Be₂⁷⁺ at a bond length of 8, lowest δu state: bounding the mean of (2z² − x² − y²)/2 from both sides by a moment bootstrap

An electron moves around two fixed nuclei on the z axis: A, of charge 4, at z = −4, and B, of charge 4, at z = 4. Its distances are a from A and b from B. E is the lowest level with angular momentum 2 about the z axis that is odd in z. In atomic units, without the constant Coulomb energy between A and B,
  H = −∇²/2 + V, with V = −4/a − 4/b.
Take it as known from a trial state that E ≤ −1.376676. The trial state's other means are not bounds, however. The task is to bound the mean of (2z² − x² − y²)/2 in the exact state, without a basis set.

Use the prolate spheroidal coordinates λ = (a + b)/8 and μ = (a − b)/8, and let p = λ² − μ², so that λ ≥ 1, −1 ≤ μ ≤ 1 and V = −2λ/p. The lowest state is unique and has no nodes beyond those that its symmetry forces, so it is χ times a function of λ and μ that is even in μ, where χ = (x + iy)²z. As ∇²χ = 0, ∇²(χf) = χΔf, where Δf = ∇²f + 2∇χ·∇f/χ. Then
  |∇λ|² = (λ² − 1)/(16p), |∇μ|² = (1 − μ²)/(16p), ∇λ·∇μ = 0, Δλ = λ/(2p) − 1/(8λp), Δμ = 1/(8μp) − μ/(2p).
The quantity to bound is the mean of O = 8 − 8λ² − 8μ² + 24λ²μ². In the trial state, which comes from a large variational calculation, this mean is about 12.1 (computed).

Let ψ be the lowest state, ⟨X⟩ the mean of X with weight |ψ|², and g = ∇ ln(ψ/χ). For any function f, ⟨f(H − E)⟩ = 0, which after integrating by parts reads
  ⟨f|g|²/2 + f(V − E) − Δf/4⟩ = 0.
For any vector field Y, integrating by parts gives
  ⟨Y·g + div Y/2⟩ = 0,
where div includes the weight |χ|², so that div(h∇v) = ∇h·∇v + hΔv. Here Y and ∇f must stay bounded near the charges, have no jumps, and grow at most like a power, so that no boundary term is left. The bootstrap keeps a few of these identities, forgets that they come from a wave function, and allows any probability distribution of the configuration and of g that satisfies them. The bound is the most extreme mean of any allowed distribution. An identity that this distribution already satisfies can't improve it alone. One that it violates may not either, if other distributions tie with it. To prove a bound, add the identities with multipliers, so that f and Y become sums. Completing the square in g gives
  ⟨f(V − E) − Δf/4 + div Y/2 − |Y|²/(2f)⟩ ≤ 0, provided that f ≥ 0.
As f ≥ 0, this stays true with E raised to −1.376676. Call the function in these brackets U. Then if O + U ≥ C everywhere, ⟨O⟩ ≥ C, and if O − U ≤ C everywhere, ⟨O⟩ ≤ C. “Proved” means that this was verified rigorously for all configurations by Bernstein subdivision. Proved bounds are rounded outwards. Limits are for ε → 0⁺, and a vanishing probability can still add to a mean that is large there. The distributions are rounded, so they meet even the kept identities only to within about 3% of their terms.

Each round scans a list of 26 simple identities for single additions, taking each f with its matching Y. It also looks for groups, by adding all the identities up to some degree and, if they gain, dropping the least useful in turn. It sets aside additions that gain too little, are numerically doubtful, or would bring more than 6 new identities or 14 in all. Of the rest it keeps the one with the largest estimate of ln(old gap/new gap)/(n + 1), even if another has a better bound. Here n is the number of identities added, and the gap is to the trial state's mean of O. Any other additions shown are picked afterwards, and only if their bounds are worse and don't nearly tie. The tests on the distributions also come afterwards, and play no part in the choice.

First the lower bound. Start with (1) and (2):
  (1) f = 1: ⟨|g|²⟩/2 − 2⟨λ/p⟩ − E = 0.
  (2) Y = ∇λ: ⟨∇λ·g⟩ + ⟨λ/p⟩/4 − ⟨1/(λp)⟩/16 = 0.
No bound is found with these alone, so the search first adds (3) and (4):
  (3) f = λ³: ⟨λ³|g|²⟩/2 + 3⟨λ/p⟩/16 − 15⟨λ³/p⟩/32 − 2⟨λ⁴/p⟩ − E⟨λ³⟩ = 0.
  (4) Y = λ³∇λ: ⟨λ³∇λ·g⟩ + 11⟨λ⁴/p⟩/32 − 5⟨λ²/p⟩/32 = 0.
With f = 13λ³ − 13 and Y = (80λ³ − 50)∇λ, ⟨O⟩ ≥ −1.5 is proved.

Round 1. Some of the candidate identities:
  (5) Y = λ∇λ: ⟨λ∇λ·g⟩ + 9⟨λ²/p⟩/32 − 3⟨1/p⟩/32 = 0.
  (6) Y = μ∇μ: ⟨μ∇μ·g⟩ + 3⟨1/p⟩/32 − 9⟨μ²/p⟩/32 = 0.
  (7) f = λ: ⟨λ|g|²⟩/2 + ⟨1/(λp)⟩/32 − ⟨λ/p⟩/8 − 2⟨λ²/p⟩ − E⟨λ⟩ = 0.
Adding identities to those kept so far would give (computed):
  (5): no gain (meaning under about 1% of what is left to gain)
  (6): ⟨O⟩ ≥ 8.0
  (5) and (7): ⟨O⟩ ≥ −0.4
Keep (6). With f = 51 + 22.7λ³ and Y = (390 + 150λ³)∇λ − 360μ∇μ, ⟨O⟩ ≥ 7.8 is proved.
The allowed distribution with the smallest ⟨O⟩ is about this one (computed), which no wave function has:
  probability 0.833 at λ = 1.228, μ = 0.74 (2.0 from B), with g = −7.18∇λ + 2.86∇μ
  probability 0.14 at λ = 1.7, μ = 0 (in the midplane), with g = −6.93∇λ
  probability 0.027 at λ = 1.4, μ = 1 (on the axis, 1.6 from B), with g = −7.08∇λ + 3.18∇μ

Round 2. Some of the candidate identities, tested on this distribution with E = −1.376676:
  (5) as above.
    Here the left side is −0.327 + 0.423 − 0.088 ≈ 0.008.
  (8) Y = λ²μ²∇λ: ⟨λ²μ²∇λ·g⟩ + 5⟨λ³μ²/p⟩/16 − ⟨λμ²/p⟩/8 = 0.
    Here the left side is −0.187 + 0.299 − 0.078 ≈ 0.034.
  (9) f = μ²: ⟨μ²|g|²⟩/2 − 3⟨1/p⟩/32 + 9⟨μ²/p⟩/32 − 2⟨λμ²/p⟩ − E⟨μ²⟩ = 0.
    Here the left side is 0.49 − 0.09 + 0.14 − 1.25 + 0.67 ≈ −0.04.
  (10) Y = μ²∇λ: ⟨μ²∇λ·g⟩ + ⟨λμ²/p⟩/4 − ⟨μ²/(λp)⟩/16 = 0.
    Here the left side is −0.120 + 0.156 − 0.025 ≈ 0.011.
Adding identities to those kept so far would give (computed):
  (5): ⟨O⟩ ≥ 8.2
  (8): ⟨O⟩ ≥ 9.3
  (9) and (10): ⟨O⟩ ≥ 9.0
Keep (8). With f = 104.9 + 8.7λ³ and Y = (700 + 40λ³ + 70λ²μ²)∇λ − 470μ∇μ, ⟨O⟩ ≥ 9.1 is proved.
The allowed distribution with the smallest ⟨O⟩ is about this one (computed), which no wave function has:
  probability 0.678 at λ = 1.284, μ = 0.73 (2.2 from B), with g = −6.86∇λ + 2.78∇μ
  probability 0.17 at λ = 1.6, μ = 0 (in the midplane), with g = −6.15∇λ
  probability 0.085 at λ = 1, μ = 0.74 (between A and B, 1.0 from B), with g = −6.85∇λ + 3.06∇μ
  probability 0.067 at λ = 1.6, μ = 1 (on the axis, 2.4 from B), with g = −7.42∇λ + 3.34∇μ

Round 3. Some of the candidate identities, tested on this distribution with E = −1.376676:
  (11) f = λ²: ⟨λ²|g|²⟩/2 + 3⟨1/p⟩/32 − 9⟨λ²/p⟩/32 − 2⟨λ³/p⟩ − E⟨λ²⟩ = 0.
    Here the left side is 1.70 + 0.08 − 0.41 − 3.84 + 2.49 ≈ 0.02.
  (12) Y = λ²∇λ: ⟨λ²∇λ·g⟩ + 5⟨λ³/p⟩/16 − ⟨λ/p⟩/8 = 0.
    Here the left side is −0.460 + 0.601 − 0.143 ≈ −0.002.
  (7) as above.
    Here the left side is 1.24 + 0.02 − 0.14 − 2.94 + 1.84 ≈ 0.02.
  (9) as above.
    Here the left side is 0.47 − 0.08 + 0.13 − 1.17 + 0.65 ≈ 0.00.
  (10) as above.
    Here the left side is −0.121 + 0.147 − 0.024 ≈ 0.002.
  (13) Y = λμ∇μ: ⟨λμ∇μ·g⟩ + 3⟨λ/p⟩/32 − 9⟨λμ²/p⟩/32 = 0.
    Here the left side is 0.058 + 0.107 − 0.165 ≈ 0.000.
  (5) as above.
    Here the left side is −0.330 + 0.413 − 0.085 ≈ −0.002.
Adding identities to those kept so far would give (computed):
  (11) and (12): ⟨O⟩ ≥ 9.31
  (7), (9), (10), (11) and (13): ⟨O⟩ ≥ 10.19
  (5) and (7): ⟨O⟩ ≥ 9.31
  (10): ⟨O⟩ ≥ 9.31
  (5): ⟨O⟩ ≥ 9.31
Keep (7), (9), (10), (11) and (13). Leaving one of them out would give, for example (computed):
  (7), (9), (10) and (11) alone: ⟨O⟩ ≥ 9.83
  (7), (9), (10) and (13) alone: ⟨O⟩ ≥ 9.99
With f = 116.8 + 120λ − 80λ² + 45μ² + 25.9λ³ and Y = (1063 + 500μ² + 50λ³ + 30λ²μ²)∇λ + (−360μ − 400λμ)∇μ, ⟨O⟩ ≥ 10.13 is proved.
The allowed distribution with the smallest ⟨O⟩ is left out, because once rounded it would make an addition that gains look useless.

Round 4. Some of the candidate identities:
  (14) f = μ⁴: ⟨μ⁴|g|²⟩/2 − 5⟨μ²/p⟩/16 + 11⟨μ⁴/p⟩/16 − 2⟨λμ⁴/p⟩ − E⟨μ⁴⟩ = 0.
  (15) Y = μ⁴∇λ: ⟨μ⁴∇λ·g⟩ + ⟨λμ⁴/p⟩/4 − ⟨μ⁴/(λp)⟩/16 = 0.
  (16) f = λμ²: ⟨λμ²|g|²⟩/2 − 3⟨λ/p⟩/32 + ⟨μ²/(λp)⟩/32 + 5⟨λμ²/p⟩/32 − 2⟨λ²μ²/p⟩ − E⟨λμ²⟩ = 0.
  (17) Y = λμ²∇λ: ⟨λμ²∇λ·g⟩ + 9⟨λ²μ²/p⟩/32 − 3⟨μ²/p⟩/32 = 0.
  (18) Y = μ³∇μ: ⟨μ³∇μ·g⟩ + 5⟨μ²/p⟩/32 − 11⟨μ⁴/p⟩/32 = 0.
Adding identities to those kept so far would give (computed):
  (5): ⟨O⟩ ≥ 10.21
  (14) and (15): ⟨O⟩ ≥ 10.90
  (16) and (17): ⟨O⟩ ≥ 10.63
  (18): ⟨O⟩ ≥ 10.24
  (12): no gain
Keep (14) and (15). Leaving one of them out would give, for example (computed):
  (14) alone: ⟨O⟩ ≥ 10.25
  (15) alone: ⟨O⟩ ≥ 10.62
With f = 202.1 + 112λ − 60λ² + 110μ² + 9.96λ³ − 30μ⁴ and Y = (1680 + 900μ² − 20λ³ + 80λ²μ² − 300μ⁴)∇λ + (−1270μ − 30λμ)∇μ, ⟨O⟩ ≥ 10.84 is proved.

Now the upper bound. Start with (1) and (2).
No bound is found with these alone, so the search first adds (11) and (12).
With f = 21λ² − 21 and Y = (70λ² − 40)∇λ, ⟨O⟩ ≤ 52 is proved.

Round 1. Some of the candidate identities:
  (19) Y = λ²μ∇μ: ⟨λ²μ∇μ·g⟩ + 3⟨λ²/p⟩/32 − 9⟨λ²μ²/p⟩/32 = 0.
Adding identities to those kept so far would give (computed):
  (19): ⟨O⟩ ≤ 19
  (5) and (7): ⟨O⟩ ≤ 45
  (10): no gain
Keep (19). With f = 18 + 23λ² and Y = (200 + 100λ²)∇λ − 200λ²μ∇μ, ⟨O⟩ ≤ 18.8 is proved.
The allowed distribution with the largest ⟨O⟩ is about this one (computed), which no wave function has:
  probability 0.985 at λ = 1.29, μ = 0.8 (2.0 from B), with g = −6.51∇λ + 4.73∇μ
  probability 0.015 at λ = 4, μ = 1 (on the axis, 12 from B), with g = −4.66∇λ + 8.29∇μ

Round 2. Some of the candidate identities, tested on this distribution with E = −1.376676:
  (20) f = λ²μ²: ⟨λ²μ²|g|²⟩/2 − 3⟨λ²/p⟩/32 + 3⟨μ²/p⟩/32 − 2⟨λ³μ²/p⟩ − E⟨λ²μ²⟩ = 0.
    Here the left side is 1.32 − 0.15 + 0.06 − 2.77 + 1.77 ≈ 0.23.
  (13) as above.
    Here the left side is 0.106 + 0.117 − 0.224 ≈ −0.001.
  (8) as above.
    Here the left side is −0.347 + 0.433 − 0.100 ≈ −0.014.
  (5) as above.
    Here the left side is −0.353 + 0.455 − 0.090 ≈ 0.012.
  (6) as above.
    Here the left side is 0.082 + 0.090 − 0.173 ≈ −0.001.
  (7) as above.
    Here the left side is 1.44 + 0.02 − 0.16 − 3.23 + 1.83 ≈ −0.10.
Adding identities to those kept so far would give (computed):
  (13): ⟨O⟩ ≤ 18.4
  (5): ⟨O⟩ ≤ 17.7
  (8) and (20): ⟨O⟩ ≤ 13.9
  (6): ⟨O⟩ ≤ 18.5
  (5) and (7): ⟨O⟩ ≤ 17.7
Keep (8) and (20). Leaving one of them out would give, for example (computed):
  (20) alone: ⟨O⟩ ≤ 15.8
  (8) alone: ⟨O⟩ ≤ 17.3
With f = −5.2 + 26λ² + 29λ²μ² and Y = (18 + 190λ² + 130λ²μ²)∇λ − 220λ²μ∇μ, ⟨O⟩ ≤ 13.95 is proved.
The allowed distribution with the largest ⟨O⟩ is about this one (computed), which no wave function has:
  probability 0.9 at λ = 1.283, μ = 0.71 (2.3 from B), with g = −7.11∇λ + 4.17∇μ
  probability 0.071 at λ = 1.16, μ = 1 (on the axis, 0.64 from B), with g = −6.52∇λ + 4.3∇μ
  probability 0.029 at λ = 2.5, μ = 1 (on the axis, 6.0 from B), with g = −5.96∇λ + 4.06∇μ
  probability 0.022ε² at λ = 1/ε + 1, μ = 0 (far away, in the midplane), with g = −7.31∇λ

Round 3. Some of the candidate identities, tested on this distribution with E = −1.376676:
  (5) as above.
    Here the left side is −0.351 + 0.452 − 0.094 ≈ 0.007.
  (13) as above.
    Here the left side is 0.093 + 0.118 − 0.214 ≈ −0.003.
  (21) Y = λμ³∇μ: ⟨λμ³∇μ·g⟩ + 5⟨λμ²/p⟩/32 − 11⟨λμ⁴/p⟩/32 = 0.
    Here the left side is 0.047 + 0.119 − 0.175 ≈ −0.009.
Adding identities to those kept so far would give (computed):
  (5): ⟨O⟩ ≤ 13.74
  (13): ⟨O⟩ ≤ 13.80
  (21): ⟨O⟩ ≤ 13.40
Keep (21). With f = 3.8 + 10.8λ² + 45λ²μ² and Y = (74 + 84λ² + 240λ²μ²)∇λ + (−170λ²μ − 80λμ³)∇μ, ⟨O⟩ ≤ 13.43 is proved.
The allowed distribution with the largest ⟨O⟩ is left out, because once rounded it would make an addition that gains look useless.

Round 4. Adding identities to those kept so far would give (computed):
  (6): ⟨O⟩ ≤ 13.33
  (5): no gain
  (9) and (10): ⟨O⟩ ≤ 12.73
Keep (9) and (10). Leaving one of them out would give, for example (computed):
  (9) alone: ⟨O⟩ ≤ 13.26
  (10) alone: ⟨O⟩ ≤ 13.03
With f = 13.27 + 3.52λ² + 40μ² + 55λ²μ² and Y = (84.3 + 38λ² + 350μ² + 300λ²μ²)∇λ + (−164λ²μ − 220λμ³)∇μ, ⟨O⟩ ≤ 12.75 is proved.

Together, 10.84 ≤ ⟨O⟩ ≤ 12.75.